Raising a lower bound a few Pauli strings at a time: one C–C σ bond and one lone pair of serine with its O1–C2–C3–N dihedral at 60°

Serine (C₃H₇NO₃, SMILES OCC(N)C(=O)O, with its heavy atoms numbered from the left), turned about its C2–C3 bond so that the dihedral O1–C2–C3–N is 60° (from 173°). Bond lengths in Å: C2–C3 1.55. We keep 4 electrons in 3 localized RHF/6-31G orbitals, and freeze the other 52. Filled in the mean field: 1 = σ(C2–C3), 2 = p(O1). Empty: 3 = σ*(C2–C3).

Let a_p and b_p remove an up and a down electron from orbital p, and E_pq = a_p†a_q + b_p†b_q. Then H = Σ h_pq E_pq + ½ Σ (pq|rs) (E_pq E_rs − δ_qr E_ps) is defined by these rounded integrals, with h_pq = h_qp and (pq|rs) = (qp|rs) = (rs|pq). Any others are set to zero. That can drop small repulsion integrals, apart from their mean field, which we add to h. With that and the rounding, this H is only a model of the active space. Energies are in millihartree.
h11 = −1994, h22 = −1837, h33 = −1094, h12 = −50, h13 = −83, h23 = 10
(11|11) = 682, (11|22) = 277, (11|33) = 617, (22|22) = 760, (22|33) = 287, (33|33) = 607
(12|12) = 2, (13|13) = 153, (23|23) = 7
(11|12) = −7, (11|13) = −4, (11|23) = 22, (22|12) = 7, (22|13) = 43, (22|23) = −44, (33|12) = −5, (33|13) = −2, (33|23) = 21
(12|13) = 11, (13|23) = −5

Number the spin orbitals so that c_p = a_p and c_(p+3) = b_p. The Jordan–Wigner transformation gives each a qubit, with c_j = Z_1⋯Z_(j−1)(X_j + iY_j)/2, so that its occupation is (1 − Z_j)/2. Then H is the average of this sum and its image under the exchange of up and down, j ↔ j + 3:
−3312.75 + 836.5 Z1 + 897.5 Z2 − 33.5 Z3 − 52.5 Y1Y2 − 52.5 X1X2 + 15 Y2Y3 + 15 X2X3 + 137.5 Z1Z2 + 232 Z1Z3 + 170.5 Z1Z4 + 138.5 Z1Z5 + 308.5 Z1Z6 − 21.5 Y1Y3 − 21.5 X1X3 + 140 Z2Z3 + 190 Z2Z5 + 143.5 Z2Z6 + 151.75 Z3Z6 − 43 Y1Z2Y3 − 43 X1Z2X3 − 5.5 Z1Y2Y3 − 5.5 Z1X2X3 + 3.5 Y1Y2Z4 + 3.5 X1X2Z4 − 11 Z1Y5Y6 − 11 Z1X5X6 − 3.5 Y1Y2Z5 + 2.5 Y1Y2Z6 − 3.5 X1X2Z5 + 2.5 X1X2Z6 + 22 Y2Y3Z5 + 22 X2X3Z5 − 10.5 Y2Y3Z6 − 10.5 X2X3Z6 + 2 Y1Z2Y3Z4 + 2 X1Z2X3Z4 + 0.5 Y1Y2Y4Y5 + Y1Y2X4X5 − 21.5 Y1Z2Y3Z5 + Y1Z2Y3Z6 + 0.5 X1X2X4X5 − 21.5 X1Z2X3Z5 + X1Z2X3Z6 + 1.75 Y2Y3Y5Y6 + 3.5 Y2Y3X5X6 + 1.75 X2X3X5X6 + 5.5 Y1Z2Y3Y4Y5 + 5.5 X1Z2X3Y4Y5 + 5.5 Y1Z2Y3X4X5 − 2.5 Y1Z2Y3Y5Y6 − 2.5 Y1Z2Y3X5X6 + 5.5 X1Z2X3X4X5 − 2.5 X1Z2X3Y5Y6 − 2.5 X1Z2X3X5X6 + 38.25 Y1Z2Y3Y4Z5Y6 + 76.5 Y1Z2Y3X4Z5X6 + 38.25 X1Z2X3X4Z5X6

E₀ is the lowest energy of this finite-basis H for N↑ = 2 up and N↓ = 2 down electrons. ⟨H⟩ is linear in the moments, the expectation values of Pauli strings. As H is real, we can take the state to be real. Then strings with an odd number of Y's have moment zero, and so do those that change N↑ by an odd number. We also average the state over the exchange, so that images have the same moment. Minimizing ⟨H⟩ over all values of the moments that meet a chosen set of necessary conditions is a semidefinite program, and gives a lower bound (the moment or sum-of-squares hierarchy, or bootstrap).

The conditions that we impose are:
- Box bounds: every moment is within ±1.
- The square O†O has ⟨O†O⟩ ≥ 0 for every real combination O of the operators in a chosen basis, so that their moment matrix ⟨A†B⟩ is positive semidefinite. The basis can hold 1 and any string that is quadratic in the fermions: a single Z, or X or Y on each of two qubits with Z's between them, times i if it has one Y. The matrix has two blocks: mixed, for those that change N↑ by one, and same-spin, for the others. A moment enters the program when it first appears in H or in a condition, so a larger basis can bring new unknowns. So we test a candidate on the known part of its matrix, leaving out the operators whose products with it are new moments.
- Sum rules: ⟨(2N↑ − 4)P⟩ = ⟨(2N↓ − 4)P⟩ = 0 for every operator P that the basis can hold, where 2N↑ = 3 − Z1 − Z2 − Z3 and 2N↓ = 3 − Z4 − Z5 − Z6.

This H is small enough to diagonalize, so we do that first. To make a trial state, we take the main kets of the exact lowest state, and optimize and round their amplitudes. This trial state, which we don't normalize, gives an upper bound. Its kets give the qubits in order, with Z = 1 on 0 and Z = −1 on 1.
ψ = 100|110110⟩ − 9|011011⟩
Its energy is U ≈ −5129.217, and its correlation energy, counted from its first ket, is 13.2. By the gap we mean U minus the lower bound, and by a gain or loss a rise or fall of the lower bound. We also use E₀ to judge our progress and decide when to stop.

We start with these operators in the basis:
Block same-spin: all but iY4X5, Y4Y5, iY4Z5X6, Y4Z5Y6, X4X5, iX4Y5, X4Z5X6, iX4Z5Y6, iY5X6, Y5Y6, X5X6 and iX5Y6
The bound is then −5310.0.

At each step we look for single operators or small groups that would rule out the current minimizer, and shortlist them, mainly by cheap estimates that use ψ. We try each candidate by solving again, and keep the one that raises the bound most per operator. Those that we show or work through are picked afterwards: the winner, and a sample that favours large gains and violations. Choices are made before rounding, and ties or very near ties are broken arbitrarily. Gains, losses and computed bounds follow from the rounded gaps, so a very small gain or loss shows as zero. Moments, matrix entries, weights and other diagnostics are each rounded from unrounded values, so they can disagree in the last digits, or show as zero when small. Numbers are computed in floating point unless they are called proved. Proved bounds are rounded outwards, and the windows between them come from the printed numbers, as do percentages. By the minimizer we mean the optimal moments, taken near their analytic centre if they aren't unique.

The dual solution is a certificate: it writes ⟨H⟩ as the bound plus nonnegative terms, such as weighted squares. A term's slack is its value in ψ, so the slacks add up to the gap and show where the bound, or ψ, falls short. In a tight certificate, an operator's square can therefore have a large weight only if the operator nearly annihilates ψ. A certificate's split into squares isn't unique, so squares that we quote in different places can come from different splits.

Step 1. The gap is 180.8. We try 22 candidates, and show 10.
Terms with most slack, taking at most one from each block: 77(1 + ⟨Y1Z2Y3X4Z5X6⟩) has 63; 38(1 + ⟨Y1Z2Y3Y4Z5Y6⟩) has 31.
(a) The minimizer has ⟨Y1Z2Y3X4X5⟩ = −1 (0.00 in ψ; coefficient 5.5 in ⟨H⟩, counting every term with this moment) and ⟨Z1⟩ = −1. For O = Y1Z2Z3Y4 + 0.7 iY1Z2Z3X4 − 0.7 X3Z4X5,
⟨O†O⟩ = 1.98 + 1.4⟨Z1⟩ + 1.4⟨Y1Z2Y3X4X5⟩ = 1.98 − 1.40 − 1.40 = −0.82, against 0.60 in ψ.
Adding iY1Z2Z3X4, Y1Z2Z3Y4 and X3Z4X5 would constrain ⟨Y1Z2Y3X4X5⟩, whose box-bound term has slack 6. They gain 5.5.
(b) For O = Y1Z2Z3Y4 + 0.7 iX1Z2Z3Y4 − 0.7 X3Z4X5,
⟨O†O⟩ = 1.98 + 1.4⟨Z1⟩ + 1.4⟨Y1Z2Y3X4X5⟩ = 1.98 − 1.40 − 1.40 = −0.82, against 0.60 in ψ.
Adding Y1Z2Z3Y4, iX1Z2Z3Y4 and X3Z4X5 would constrain ⟨Y1Z2Y3X4X5⟩, whose box-bound term has slack 6. They gain 5.5.
Gains from other candidates: Y4Y5 → 12.4; Y4Y5, Y4Z5Y6 and X4X5 → 135.7; Y4Z5Y6 → 122.7; X4Z5X6 → 122.7; Y5Y6 → 10.2; X5X6 → 10.2; iY1Z2Z3X4, Y1Z2Z3Y4 and iX3Z4Y5 → 5.5; iY1Z2Z3Z4X5, Y1Z2Z3Z4Y5 and X3X4 → 5.5.
We keep Y4Z5Y6. The new certificate has Y4Z5Y6 in the square of X1Z2X3 − 0.99 iY1Z2X3 + 0.5 Y1Z2Y3 + 0.21 Y4Z5Y6 + …, with weight 183, and its cross terms with Y4Z5Y6 supply all of the coefficient 76.5 of ⟨Y1Z2Y3X4Z5X6⟩ in ⟨H⟩.

Step 2. The gap is 58.1. We try 22 candidates, and show 9.
(a) The minimizer has ⟨X1Z2X3Y4Y5⟩ = −1 (0.00 in ψ; coefficient 5.5 in ⟨H⟩), ⟨X1Z2X3X4X5⟩ = −1 (0.00 in ψ; coefficient 5.5 in ⟨H⟩) and ⟨Z1Z2⟩ = 0.99. For O = Y1Y2 + X1X2 + X4Z5X6,
⟨O†O⟩ = 3 − 2⟨Z1Z2⟩ + 2⟨X1Z2X3Y4Y5⟩ + 2⟨X1Z2X3X4X5⟩ = 3.00 − 1.98 − 2.00 − 2.00 = −2.98, against 1.0 in ψ.
Adding X4Z5X6 would constrain ⟨X1Z2X3X4Z5X6⟩, ⟨X1Z2X3Y4Y5⟩, ⟨X1Z2X3X4X5⟩, ⟨X1Z2X3Y5Y6⟩ and ⟨X1Z2X3X5X6⟩, whose box-bound terms have slack 31 + 6 + 6 + 3 + 3 = 49. It gains 48.0.
(b) The minimizer has ⟨X1Z2X3X4Z5X6⟩ = −1 (−0.18 in ψ; coefficient 38.25 in ⟨H⟩). For O = iX1Z2Z3Y4 + 0.7 iY2Z3Z4Z5X6 + 0.7 iY3Z4Z5X6,
⟨O†O⟩ = 1.98 + 1.4⟨X1Z2X3X4X5⟩ + 1.4⟨X1Z2X3X4Z5X6⟩ = 1.98 − 1.40 − 1.40 = −0.82, against 1.7 in ψ.
Adding iX1Z2Z3Y4, iY2Z3Z4Z5X6 and iY3Z4Z5X6 would constrain ⟨X1Z2X3X4Z5X6⟩ and ⟨X1Z2X3X4X5⟩, whose box-bound terms have slack 31 + 6 = 37. They gain 5.1.
Gains from other candidates: Y4Y5 and X4X5 → 13.0; Y4Y5, X4X5 and X4Z5X6 → 50.0; X4X5 → 7.0; Y5Y6 → 7.7; Y1Z2Z3Z4Y5, iY2Z3X4 and X2Z3X4 → 0.5; iY1Z2Z3Z4Z5X6, Y2Z3Y4 and iX2Z3Y4 → 5.4; iX1Z2Z3Y4, iY3Z4X5 and Y3Z4Y5 → 5.4.
We keep X4Z5X6.

Step 3. The gap is 10.13. We try 22 candidates, and show 12.
(a) The minimizer has ⟨Y2Y3X5X6⟩ = −1 (0.00 in ψ; coefficient 3.5 in ⟨H⟩) and ⟨Z2⟩ = −1.00. For O = Y2Z3Z4Y5 + 0.7 iY2Z3Z4X5 − 0.7 X3Z4Z5X6,
⟨O†O⟩ = 1.98 + 1.4⟨Z2⟩ + 1.4⟨Y2Y3X5X6⟩ = 1.98 − 1.40 − 1.40 = −0.82, against 0.58 in ψ.
Adding iY2Z3Z4X5, Y2Z3Z4Y5 and X3Z4Z5X6 would constrain ⟨Y2Y3X5X6⟩, whose box-bound term has slack 3.5. They gain 3.40.
(b) For O = X2X3 − 0.7 iY2X3 + 0.7 Y5Y6,
⟨O†O⟩ = 1.98 + 1.4⟨Z2⟩ + 1.4⟨Y2Y3X5X6⟩ = 1.98 − 1.40 − 1.40 = −0.82, against 0.58 in ψ.
Adding Y5Y6 would bring in the new moments ⟨Y1Y2Y5Y6⟩ and ⟨X1X2Y5Y6⟩, and constrain ⟨Y2Y3X5X6⟩ and ⟨Y2Y3Y5Y6⟩, whose box-bound terms have slack 3.5 + 1.8 = 5.3. It gains 5.32.
Gains from other candidates: Y4Y5 → 1.49; Y4Y5 and X4X5 → 2.02; X4X5 → 1.49; X5X6 → 5.32; iY1Z2Z3X4, X2Z3Z4X5 and iX2Z3Z4Y5 → 0.49; iY2Z3Z4X5, Y2Z3Z4Y5 and iX3Z4Z5Y6 → 1.70; iY2Z3Z4X5, X2Z3Z4X5 and iX3Z4Z5Y6 → 1.70; Y2Z3Z4Y5, X3Z4Z5X6 and iX3Z4Z5Y6 → 2.84; iY2Z3Z4Z5X6, Y2Z3Z4Z5Y6 and iX3Z4Y5 → 2.84; iY2Z3Z4Z5X6, X3Z4X5 and iX3Z4Y5 → 3.40.
We keep Y5Y6.

Step 4. The gap is 4.81. We try 23 candidates, and show 9.
Terms with most slack: 1.8(1 + ⟨X2X3X5X6⟩) has 1.8; 1.0(1 + ⟨Y1Y2X4X5⟩) has 1.0; the square of Z1 + 0.73 Z4 − 0.45 Y1Z2Y3 + 1.21 + … with weight 18 has 0.9.
(a) The minimizer has ⟨X2X3X5X6⟩ = −1 (0.00 in ψ; coefficient 1.75 in ⟨H⟩) and ⟨Z2⟩ = −1.00. For O = X2X3 − 0.7 iY2X3 + 0.7 X5X6,
⟨O†O⟩ = 1.98 + 1.4⟨Z2⟩ + 1.4⟨X2X3X5X6⟩ = 1.98 − 1.40 − 1.40 = −0.82, against 0.58 in ψ.
Adding X5X6 would bring in the new moments ⟨Y1Y2X5X6⟩ and ⟨X1X2X5X6⟩, and constrain ⟨X2X3X5X6⟩, whose box-bound term has slack 1.75. It gains 1.72.
(b) The minimizer has ⟨Y1Y2X4X5⟩ = −1 (0.00 in ψ; coefficient 1 in ⟨H⟩), ⟨Y1Y2Y4Y5⟩ = −1 (0.00 in ψ; coefficient 0.5 in ⟨H⟩), ⟨X1X2X4X5⟩ = −1 (0.00 in ψ; coefficient 0.5 in ⟨H⟩) and ⟨Z1Z2⟩ = 0.98. For O = Y1Y2 + X1X2 + Y4Y5 + X4X5,
⟨O†O⟩ = 4 − 4⟨Z1Z2⟩ + 2⟨Y1Y2Y4Y5⟩ + 4⟨Y1Y2X4X5⟩ + 2⟨X1X2X4X5⟩ = 4.00 − 3.92 − 2.00 − 4.00 − 2.00 = −7.92, against 0.06 in ψ.
Adding Y4Y5 and X4X5 would bring in the new moments ⟨Y1Y2X5X6⟩ and ⟨X1X2X5X6⟩, and constrain ⟨Y1Y2X4X5⟩, ⟨Y1Y2Y4Y5⟩ and ⟨X1X2X4X5⟩, whose box-bound terms have slack 1.00 + 0.50 + 0.50 = 2.00. They gain 2.02, and separately they gain 1.48 and 1.48.
Gains from other candidates: Y4Y5 → 1.48; X4X5 → 1.48; X1Z2Z3X4, Y2Z3Z4Y5 and iX2Z3Z4Y5 → 0.98; Y2Z3Z4Y5, iX2Z3Z4Y5 and iY3Z4Z5X6 → 1.71; X2Z3Z4X5, iX2Z3Z4Y5 and iY3Z4Z5X6 → 1.71; iX2Z3Z4Y5, iY3Z4Z5X6 and X3Z4Z5X6 → 1.43; X2Z3Z4Z5X6, iX2Z3Z4Z5Y6 and Y3Z4Y5 → 1.43.
We keep X5X6.

Step 5. The gap is 3.09. We try 23 candidates, and show 8.
Terms with most slack: 1.0(1 + ⟨Y1Y2X4X5⟩) has 1.0; the square of Z1 + 0.79 Z4 + 0.36 Z3 + 1.26 + … with weight 17 has 0.9; 0.50(1 + ⟨Y1Y2Y4Y5⟩) has 0.5.
(a) The minimizer has ⟨Y1Y2X4X5⟩ = −1 (0.00 in ψ; coefficient 1 in ⟨H⟩) and ⟨Z2⟩ = −1.00. For O = X2Z3Z4X5 − 0.7 Y1Z2Z3Y4 − 0.7 iX2Z3Z4Y5,
⟨O†O⟩ = 1.98 + 1.4⟨Y1Y2X4X5⟩ + 1.4⟨Z2⟩ = 1.98 − 1.40 − 1.40 = −0.82, against 0.58 in ψ.
Adding Y1Z2Z3Y4, X2Z3Z4X5 and iX2Z3Z4Y5 would constrain ⟨Y1Y2X4X5⟩, whose box-bound term has slack 1.00. They gain 0.97.
(b) The minimizer has ⟨Y1Y2Y4Y5⟩ = −1 (0.00 in ψ; coefficient 0.5 in ⟨H⟩) and ⟨Z1Z2⟩ = 0.98. For O = Y1Y2 + X1X2 + Y4Y5,
⟨O†O⟩ = 3 − 2⟨Z1Z2⟩ + 2⟨Y1Y2Y4Y5⟩ + 2⟨Y1Y2X4X5⟩ = 3.00 − 1.96 − 2.00 − 2.00 = −2.96, against 1.0 in ψ.
Adding Y4Y5 would constrain ⟨Y1Y2X4X5⟩ and ⟨Y1Y2Y4Y5⟩, whose box-bound terms have slack 1.00 + 0.50 = 1.50. It gains 1.48.
Gains from other candidates: Y4Y5 and X4X5 → 2.02; X4X5 → 1.48; iY1Z2Z3X4, X1Z2Z3X4 and Y2Z3Z4Y5 → 0.82; iY1Z2Z3Z4X5, X2Z3X4 and iX2Z3Y4 → 0.82; Y1Z2Z3Z4Y5, iX1Z2Z3Z4Y5 and iY2Z3X4 → 0.82; X1Z2Z3Z4X5, iX1Z2Z3Z4Y5 and iY2Z3X4 → 0.97.
We keep Y4Y5.

In tables, O combines the new operators, and perhaps some already in the basis, so that its square has a negative average at the minimizer.

Step 6. The gap is 1.612. We try 22 candidates, and show 7.
Terms with most slack: the square of Z1 + 0.82 Z4 − 0.62 Y1Z2Y3 + 1.29 + … with weight 16 has 0.89; 0.50(1 + ⟨X1X2X4X5⟩) has 0.50.
add | O | ⟨O†O⟩ | in ψ | gain
X4X5 | X1X2 − 0.7 iX1Y2 + 0.7 X4X5 | −0.82 | 0.58 | 0.540
Y1Z2Z3Y4, iX1Z2Z3Y4, iY2Z3Z4X5 | iX1Z2Z3Y4 + 0.7 Y1Z2Z3Y4 + 0.7 iY2Z3Z4X5 | −0.80 | 0.60 | 0.408
iY1Z2Z3Z4X5, X1Z2Z3Z4X5, Y2Z3Y4 | X1Z2Z3Z4X5 − 0.7 iY1Z2Z3Z4X5 − 0.7 Y2Z3Y4 | −0.80 | 0.60 | 0.408
iX1Z2Z3Y4, iY2Z3Z4X5, Y2Z3Z4Y5 | iY2Z3Z4X5 + 0.7 iX1Z2Z3Y4 + 0.7 Y2Z3Z4Y5 | −0.82 | 0.58 | 0.487
iX1Z2Z3Y4, iY2Z3Z4X5, X2Z3Z4X5 | iY2Z3Z4X5 + 0.7 iX1Z2Z3Y4 − 0.7 X2Z3Z4X5 | −0.82 | 0.58 | 0.487
X1Z2Z3Z4X5, iX1Z2Z3Z4Y5, Y2Z3Y4 | X1Z2Z3Z4X5 − 0.7 iX1Z2Z3Z4Y5 − 0.7 Y2Z3Y4 | −0.82 | 0.58 | 0.487
X1Z2Z3Z4X5, iY2Z3X4, Y2Z3Y4 | Y2Z3Y4 − 0.7 X1Z2Z3Z4X5 + 0.7 iY2Z3X4 | −0.80 | 0.60 | 0.408
We keep X4X5.

Step 7. The gap is 1.072.
Terms with most slack: the square of Z1 + 0.98 Z4 + 0.29 Z3 + 1.38 + … with weight 14 has 0.88.
We find no single operator or small group that rules out the minimizer.
A larger group can help where its members can't. So when progress is slow, we may also add many of a block's operators at once, and repeatedly drop those that the certificate needs least. Of the groups along the way that are small enough for one step (never over 14) and keep over 15% of the gain that the pruning starts with, we take the one that gains most per operator. Blocks that lack fewer than four operators are left out. A dash means that the operators added gain too little to be worth pruning, or that pruning left no such group.
block | missing operators | gain from all | group left by pruning | its gain | per operator
same-spin | 6 | 0.000 | – | – | –
mixed | 36 | 0.923 | iY1Z2Z3Z4Z5X6, Y1Z2Z3Z4Z5Y6, iX1Z2Z3Z4Z5Y6, iY2Z3Z4X5, Y2Z3Z4Y5, X2Z3Z4X5, iX2Z3Z4Y5, X3X4, X3Z4X5 | 0.906 | 0.101
We keep iY1Z2Z3Z4Z5X6, Y1Z2Z3Z4Z5Y6, iX1Z2Z3Z4Z5Y6, iY2Z3Z4X5, Y2Z3Z4Y5, X2Z3Z4X5, iX2Z3Z4Y5, X3X4 and X3Z4X5.

With 15 operators added, the bound is −5129.383 and the gap is 0.166. We stop here, because little is left to gain in this way.

Gains from completing one block: same-spin → 0.000; mixed → 0.017.
Putting every allowed operator into the basis would leave a gap of 0.149.

To see which of the first 6 choices still matter, we take each out of the final basis in turn:
operators | gain when added | loss if removed now
Y4Z5Y6 | 122.7 | 0.001
X4Z5X6 | 48.0 | 32.4
Y5Y6 | 5.32 | 1.734
X5X6 | 1.72 | 1.734
Y4Y5 | 1.48 | 0.516
X4X5 | 0.540 | 0.516

The sum-of-squares certificate for the conditions that we chose, rounded to rational numbers and verified in exact arithmetic, proves E₀ ≥ −5129.384. These are some of its main squares:
weight | operator | slack
356 | iY2X3 − X2X3 + 0.09 Y1Y2 + 0.09 Z4 + … | 0.086
335 | Y1Z2Y3 + 0.99 iX1Z2Y3 + 0.11 Y1Y2 + 0.11 iY1X2 + … | 0.060
103 | Y1Z2Z3Z4Z5Y6 + 0.82 iX1Z2Z3Z4Z5Y6 − 0.17 X3X4 − 0.17 iY1Z2Z3Z4Z5X6 + … | 0.018
56 | Y2Z3Z4Y5 + iX2Z3Z4Y5 − X2Z3Z4X5 + iY2Z3Z4X5 + … | <0.0001
14 | Z6 − 0.9 Z3 + 0.33 Z4 − 0.24 Z1 + … | 0.001
To see why iY2X3 and X2X3 go together, note that iY2X3|110110⟩ = X2X3|110110⟩. So this ket of ψ is annihilated by iY2X3 − X2X3. Its square averages to 0 in ψ, against 1.0 for iY2X3 alone.
Note that Y1Z2Y3|110110⟩ = −iX1Z2Y3|110110⟩. So this ket of ψ is annihilated by Y1Z2Y3 + iX1Z2Y3. Its square averages to 0.032 in ψ, against 1.0 for Y1Z2Y3 alone.
Note that Y1Z2Z3Z4Z5Y6|110110⟩ = −iX1Z2Z3Z4Z5Y6|110110⟩. So this ket of ψ is annihilated by Y1Z2Z3Z4Z5Y6 + iX1Z2Z3Z4Z5Y6. Its square averages to 0.032 in ψ, against 1.0 for Y1Z2Z3Z4Z5Y6 alone.

With the trial state, we have proved −5129.384 ≤ E₀ ≤ −5129.217, a window of 0.167, or 1.3% of ψ's correlation energy. Our earlier diagonalization gave E₀ ≈ −5129.366, so the lower bound is off by 0.018 and the upper by 0.149.